Closed-form bounds for a C₂₂H₁₆ hydrocarbon with four hexagons in the Hubbard model

The molecule is C₂₂H₁₆, with the SMILES C=Cc1c2ccccc2c(-c2ccccc2)c2ccccc12. Its 22 carbons, numbered in that order, have one π orbital each, and the 25 bonds are 1–2–…–16, 17–18–19–20–21–22, 3–22, 4–9, 10–17, 11–16 and 17–22. The Hamiltonian is H = −t Σ hᵢⱼ + U Σ nᵢ↑nᵢ↓, where hᵢⱼ = Σσ (c†ᵢσ cⱼσ + h.c.) hops along a bond. Here t = 1 and U = 2, so energies are in units of t.

We bracket E₀, the lowest energy of this finite lattice model with 22 π electrons, from the bond graph and its spectrum. Working figures are rounded, while bounds come from interval arithmetic.

Bounds are rounded outwards (lower ones down, upper ones up), and working figures to the nearest. Gaps and percentages come from the printed bounds, and a percentage after “at least” is rounded down.

The graph is bipartite, with the 11 atoms 1, 3, 5, 7, 9, 11, 13, 15, 17, 19 and 21 on one sublattice and 11 on the other, so by Lieb's theorem the ground state has spin 0. Its adjacency matrix A has no zero eigenvalues, and the eigenvalues are ±x, where y = x² solves y¹¹ − 25y¹⁰ + 265y⁹ − … − 64 = 0. So x = 2.5414, 2.0972, 2, 1.6772, 1.4969, 1 (five times) and 0.2989. Dropping the repulsion gives E₀ ≥ −2Σx ≥ −30.224.

At half filling the repulsion equals Σ(nᵢ − 1)². Give each atom all of its repulsion and half of each hop. Its d neighbours act as one orbital with hopping √d/2, so that star's lowest energy is 0.5 − √(0.25 + d). With one of degree 1, 14 of degree 2 and seven of degree 3, E₀ ≥ −0.6181 − 14×1.0000 − 7×1.3028 = −23.7377.

Langer and Mattis's bound splits H − 11 by spin, into two copies of Tσ + 0.5Σsᵢ(nᵢσ − ½), where Tσ is one spin's hopping and sᵢ = 2nᵢ,−σ − 1 = ±1 is conserved. With s the diagonal matrix of those signs, each is at least −½tr√(A² + 0.25 − 0.5(As + sA)). Changing sign on one sublattice reverses only the last term, so by concavity it can be dropped:
E₀ ≥ 11 − tr√(A² + 0.25) ≈ 11 − 2(2.5901 + 2.1560 + 2.0616 + 1.7501 + 1.5782 + 5×1.1180 + 0.5825) = −21.6170, and the certified bound is E₀ ≥ −21.618.

From above, the free determinant has double occupancy 1/4 on each atom, so E₀ ≤ 11 − 2Σx ≤ −19.223. A self-consistent unrestricted determinant reaches −19.239, with |n↑ − n↓| = 0.43 (1), 0.26 (2), 0.24 (10), 0.22 (3), 0.16 (5, 8, 18, 21), 0.14 (6, 20), 0.13 (7, 19), 0.12 (4, 22), 0.11 (12, 14, 16), 0.10 (9, 17) and 0.08 (11, 13, 15) on the atoms in brackets.

The free determinant Φ can also be mixed with Σ(nᵢ↑ − ½)(nᵢ↓ − ½)Φ. Φ's bond orders pᵢⱼ = (sign A)ᵢⱼ are 0.877 (1–2), 0.457 (2–3), 0.535 (3–4), 0.558 (4–5), 0.504 (4–9), 0.725 (5–6), 0.597 (6–7), 0.726 (7–8), 0.554 (8–9), 0.543 (9–10), 0.414 (10–11), 0.603 (11–12), 0.681 (12–13) and 0.656 (13–14) up to symmetry. Before rounding, they have Σp⁴ = 4.040 over all pairs and Σp³ = 5.998 over bonds. By Wick's theorem the new state has norm² v = (22 + 2×4.040)/16 = 1.880, and lies (30.223 + 2×5.998)/(4v) = 5.614 above Φ. This two-state mixture has about −19.223 + 2.807 − √(2.807² + 4v), and gives E₀ ≤ −20.340.

With the two-state mixture, −21.618 ≤ E₀ ≤ −20.340, a gap of 6.3% of that state's binding energy from separate atoms. A matrix-product state of bond dimension 200 reaches −20.536, so at least 15% of that gap is on the upper side. Redoing the closed-form constructions at other U gives:

U | E₀ ≥ | ≤ free determinant | ≤ two-state mixture | gap to the best of these
0.25 | −28.891 | −28.848 | −28.869 | 0.076%
0.5 | −27.643 | −27.473 | −27.555 | 0.32%
1 | −25.377 | −24.723 | −25.040 | 1.3%
3 | −18.664 | −13.723 | −15.896 | 17%
4 | −16.317 | −8.223 | −11.577 | 41%